Temple and Schur bounds for Fe₅ as a bow tie

All 5 sites are Fe³⁺ (s = 5/2). H = Σ J Sᵢ·Sⱼ over 6 bonds (model values, cm⁻¹):
J = 10 on 1–2, 1–4, 1–5, 2–3, 4–5
J = 9 on 1–3
Bound E(S), the lowest energy of total spin S, and find the ground state's spin.

Bounds are rounded outwards (lower ones down, upper ones up), and the squared elements w and the terms of Schur's sum are rounded up. Errors and differences come from the printed numbers.

With S(…) summing spins, H is H₀ = 10 S₂·S₃ + 10 S₄·S₅ + 10 S₁·S(2,3,4,5) plus V = −S₁·S₃. If S(2,3), S(4,5) and S(2,3,4,5) have spins a, b and c, H₀ has Kambe's levels ε = 5 a(a+1) + 5 b(b+1) − 5 c(c+1) + 5 S(S+1) − 218.75. Also −S₁·S₃ ≥ −(5/2)×(5/2) = −6.25.

By Weyl, a sector's nth level is at least its nth ε − 6.25; ρ is this bound for n = 2. Its first Kambe state has ⟨H⟩ = η ≥ E, where each bond of V adds J × projection factors × the dot product of the groups it joins. V's squared elements w to other states follow from 6j symbols, and only nonzero ones are listed. Temple gives E ≥ η − Σw/(ρ − η) if η < ρ. The Schur complement gives E ≥ L if L < ρ and Σ w/(ε − 6.25 − L) ≤ η − L.

S = 3/2, 84 multiplets: (a, b, c) = (2, 2, 4) at ε = −240, (1, 3, 4) at −230, (3, 1, 4) at −230, (1, 2, 3) at −220, …
  η = −240 − 1×(1/4)×(−25/2) = −236.875, and ρ = −236.25.
  To (1, 2, 3) at −220: w < 3.85715
  To (3, 2, 4) at −210: w < 3.76675
  To (2, 2, 3) at −200: w < 0.30134
  To (3, 2, 3) at −170: w < 0.0387437
  Temple: E ≥ −236.875 − 7.9639837/0.625 ≥ −249.618, worse than Weyl's −246.25.
  Schur: L = −237.409 works, as 3.85715/11.159 + 3.76675/21.159 + 0.30134/31.159 + 0.0387437/61.159 ≤ 0.345654 + 0.178022 + 0.009672 + 0.000634 = 0.533982 ≤ 0.534.

S = 1/2, 45 multiplets: (a, b, c) = (1, 2, 3) at ε = −235, (2, 1, 3) at −235, (1, 1, 2) at −225, (0, 2, 2) at −215, …
  η = −235 − 1×(1/6)×(−10) = −700/3, between −233.3334 and −233.3333. The lowest ε is degenerate, so Weyl's E ≥ −241.25 stands.

S = 5/2, 111 multiplets: (a, b, c) = (2, 3, 5) at ε = −235, (3, 2, 5) at −235, (2, 2, 4) at −215, (1, 4, 5) at −215, …
  η = −235 − 1×(1/5)×(−15) = −232. The lowest ε is degenerate, so Weyl's E ≥ −241.25 stands.

S = 7/2, 120 multiplets: (a, b, c) = (3, 3, 6) at ε = −230, (2, 4, 6) at −220, (4, 2, 6) at −220, (2, 3, 5) at −200, …
  η = −230 − 1×(1/4)×(−35/2) = −225.625, and ρ = −226.25.
  To (2, 3, 5) at −200: w < 4.986
  To (4, 3, 6) at −190: w < 2.026
  To (3, 3, 5) at −170: w < 0.6464
  To (4, 3, 5) at −130: w < 0.02631
  Temple fails, as η ≥ ρ.
  Schur: L = −226.251 works, as 4.986/20.001 + 2.026/30.001 + 0.6464/50.001 + 0.02631/90.001 ≤ 0.2493 + 0.0676 + 0.013 + 0.0003 = 0.3302 ≤ 0.626. Only L < ρ stops L from rising, although V doesn't couple the first state to the second.

Diagonalization certifies −237.22684 ≤ E(3/2) ≤ −237.22683. Errors from that upper end, relative to η − E ≈ −236.875 + 237.22683 = 0.35183, with Schur and Ritz keeping the lowest Kambe states exactly:
  Weyl: ≥ −246.25 (2565%)
  Temple: ≥ −249.618 (3522%)
  1 to 3 states: ≥ −237.409 (52%), ≤ −236.875 (100%)
  5 states: ≥ −237.286 (17%), ≤ −237.083 (41%)
  17 states: ≥ −237.22698 (0.043%), ≤ −237.22610 (0.21%)
With the true second level, about −229.03008, in place of ρ, Temple's formula would give −236.875 − 7.9639837/7.84492 ≈ −237.890, an error of 188%.

For other spins Weyl gives E(9/2) ≥ −221.25 from (3, 4, 7), E(11/2) ≥ −206.25 from (4, 4, 8), E(13/2) ≥ −181.25 from (4, 5, 9), and no less for the rest. That leaves S = 1/2, 3/2 and 5/2 open. With every sector diagonalized, E(3/2) ≤ −237.22683 and any other spin has E ≥ −233.8656, so 3/2 is lowest, by at least 3.36123 cm⁻¹.